Bazley's bounds for two charged anyons with statistics parameter 3/4 in a trap

Two anyons in a plane gain the phase exp(iπα), α = 3/4, on exchange, and their wavefunction vanishes at contact. They have H = ½(p₁² + p₂² + r₁² + r₂²) + V in oscillator units, with V = 5/r at distance r. E is the lowest level with relative angular momentum α and an unexcited centre of mass.

Bounds are rounded outwards (lower ones down, upper ones up). Gaps and other percentages come from the printed numbers.

Write the state as f(r) times the free r^(3/4) exp(−r²/4). On f, H = 11/4 + K + V, and means ⟨…⟩ have the weight r^(5/2) exp(−r²/2). Here Krᵏ = k rᵏ − k(k + 3/2) rᵏ⁻², so Kr² = −7 + 2r². ⟨Krᵏ⟩ = 0 and ⟨r⟩ = μ = √2 Γ(9/4)/Γ(7/4) ≈ 1.743416 give ⟨r⁻¹⟩ = (2/5)μ, ⟨r²⟩ = 7/2, ⟨r³⟩ = (9/2)μ, ⟨r⁴⟩ = 77/4 and ⟨r⁵⟩ = (117/4)μ.

K has eigenfunctions f₀ = 1 and f₁ = 1 − (2/7)r², at 0 and 2, and ⟨f₁²⟩ = ⟨1 − (4/7)r² + (4/49)r⁴⟩ = 1 − 2 + 11/7 = 4/7. If P projects on the first n, Schwarz's inequality gives Bazley's V ≥ P(PV⁻¹P)⁻¹P. K plus this smaller operator is an n × n matrix with all other levels untouched, so its levels are lower bounds. V⁻¹ = r/5 needs
⟨f₀|r|f₀⟩ = ⟨r⟩ = μ
⟨f₀|r|f₁⟩ = ⟨r − (2/7)r³⟩ = μ − (9/7)μ = −(2/7)μ
⟨f₁|r|f₁⟩ = ⟨r − (4/7)r³ + (4/49)r⁵⟩ = μ − (18/7)μ + (117/49)μ = (40/49)μ.
Normalized, V⁻¹ ≈ [[0.3487, −0.1318], [−0.1318, 0.4981]], which is inverted before rounding.
n = 1 gives the level 5/(μ) ≈ 2.868, but f₁ stays at 2, so only E − 11/4 ≥ 2.
For n = 2, inverting and adding K gives [[3.1866, 0.8431], [0.8431, 4.2306]], with lowest eigenvalue 3.7086 − √(0.522² + 0.8431²) ≈ 2.717 < 4, so E − 11/4 ≥ 2.716.

From above, ⟨1/r − (2/7)r⟩ = (2/5)μ − (2/7)μ = (4/35)μ and ⟨1/r − (4/7)r + (4/49)r³⟩ = (2/5)μ − (4/7)μ + (18/49)μ = (48/245)μ give the Ritz matrix [[3.487, 1.318], [1.318, 4.989]], with lowest eigenvalue 4.238 − √(0.751² + 1.318²) ≈ 2.721. Here are the bounds on E − 11/4, with gaps relative to V's shift of this level, about 2.72.
n | lower | upper | gap
1 | 2.000 | 3.487 | 55%
2 | 2.7169 | 2.7210 | 0.15%
4 | 2.7172 | 2.7200 | 0.10%
8 | 2.7180 | 2.7191 | 0.040%
16 | 2.71845 | 2.71886 | 0.015%
32 | 2.71863 | 2.71879 | 0.0059%
The last step divides the gap by 0.015/0.0059 ≈ 2.5 ≈ 2^1.3, and 81% of the rest is the lower bound's, measured from the middle of the final enclosure. Even functions miss the cusp f′(0)/f(0) = 2. Inner projections and Rayleigh–Ritz on 6 powers of r, odd ones included (20 ms), give 2.71875932431 ≤ E − 11/4 ≤ 2.71875932454. Altogether 5.46875932431 ≤ E ≤ 5.46875932454.